The magnetization curve of a spin-½ Heisenberg strip with three sites, two triangles and four squares per cell

Each cell n ∈ ℤ has spins aₙ, bₙ and cₙ of length ½ (ħ = 1), and

H = H₀ − h Sᶻ_total, with H₀ = Σₙ [aₙ·bₙ + aₙ·cₙ + 0.75 (aₙ·bₙ₊₁ + bₙ·aₙ₊₁) + bₙ·cₙ₊₁ + cₙ·bₙ₊₁ + cₙ·cₙ₊₁].

Bound M, the ground state's Sᶻ per cell, for h ≥ 0.

Bounds on energies, M and h are rounded outwards (lower ones down, upper ones up). Widths come from the printed bounds.

Let e(h) be the ground-state energy per cell. At h = 2.4, the translates of

K = 0.5 a₁·b₁ + 0.5 a₂·b₂ + 0.5 a₁·c₁ + 0.5 a₂·c₂ + 0.75 a₁·b₂ + 0.75 b₁·a₂ + b₁·c₂ + c₁·b₂ + c₁·c₂ − 1.2 aᶻ₁ − 1.2 aᶻ₂ − 1.2 bᶻ₁ − 1.2 bᶻ₂ − 1.2 cᶻ₁ − 1.2 cᶻ₂

add up to H. The lowest sectors of K begin at −2.165 for total Sᶻ = 0 (20 states), −2.9194 for 1 (15), −2.824 for 2 (6) and −1.975 for 3 (1). So e(2.4) ≥ −2.920.

Below, L ≤ e comes in the same way from clusters of up to ten spins, with the best added operator that cancels between translates. These are separate certificates, which are not printed, and L(2.4) = −2.627 improves on the bound from K. A matrix-product state with ⟨H₀⟩ ≤ ε and magnetization m (both rounded safely) gives e ≤ U = ε − hm, rounded up. Reversing all spins shows that M ≥ 0 for h > 0. A ground state at h is a trial state at h′, so (h′ − h)M ≤ U(h) − L(h′), and the best h′ on each side gives the last column. A cluster certificate proves M = 1.5 for h > 4.099.

h | ε | m | U | L | proved M
0 | −1.6787 | 0 | −1.6787 | −1.745 | within ±0.18
0.4 | −1.6575 | 0.0951 | −1.6955 | −1.75 | 0 to 0.30
0.8 | −1.5804 | 0.2244 | −1.7599 | −1.829 | 0.02 to 0.44
1.2 | −1.4656 | 0.3394 | −1.8728 | −1.933 | 0.15 to 0.58
1.6 | −1.2514 | 0.5 | −2.0514 | −2.106 | 0.29 to 0.70
2 | −0.9859 | 0.6436 | −2.2731 | −2.331 | 0.42 to 0.89
2.4 | −0.4896 | 0.8693 | −2.5759 | −2.627 | 0.61 to 1.07
2.8 | −0.1103 | 1.0153 | −2.9531 | −3.003 | 0.81 to 1.18
3.2 | 0.2506 | 1.136 | −3.3846 | −3.424 | 0.95 to 1.28
3.6 | 0.6102 | 1.2417 | −3.8599 | −3.908 | 1.08 to 1.36
4 | 1.1677 | 1.3875 | −4.3823 | −4.402 | 1.19 to 1.49
4.4 | 1.625 | 1.5 | −4.975 | −4.975 | 1.5

The trial magnetization rises at every step of this grid until it saturates.

At h = 2, the rows 1.2 and 2.4 give (−1.933 + 2.2731)/0.8 ≤ M ≤ (−2.2731 + 2.627)/0.4. That interval depends on the cluster (a run of sites in the order a₁, b₁, c₁, a₂, …) as follows.

best of up to three clusters of each length, by the sum of both L | L(1.2) | L(2.4) | M(2) | width, as a part of saturation | time
a₁…c₂ | −2.32 | −2.92 | 0 to 1.5 | 100% | 0.1 s
b₁…b₃ | −2.11 | −2.769 | 0.20 to 1.24 | 69% | 0.2 s
b₁…c₃ | −1.983 | −2.675 | 0.36 to 1.01 | 43% | 0.6 s
a₁…c₃ | −1.952 | −2.668 | 0.40 to 0.99 | 39% | 2 s
first table (up to 10 spins) | −1.933 | −2.627 | 0.42 to 0.89 | 31% | 12 s

The rounded table can't prove an exactly flat plateau, but it limits how wide one can be. A state of magnetization M has ⟨H₀⟩ ≥ L + hM for every row of the first table. To be a ground state it must lie at or below every trial energy, which is possible only between the fields listed here for chosen values of M.

M | ⟨H₀⟩ ≥ | lowest h | highest h
0 | −1.745 | 0 | (−1.5804 + 1.745)/0.2244 ≤ 0.74
1/2 | −1.306 | (−1.306 + 1.5804)/(0.5 − 0.2244) ≥ 0.99 | (−0.4896 + 1.306)/(0.8693 − 0.5) ≤ 2.22
1 | −0.203 | (−0.203 + 0.9859)/(1 − 0.6436) ≥ 2.19 | (0.2506 + 0.203)/(1.136 − 1) ≤ 3.34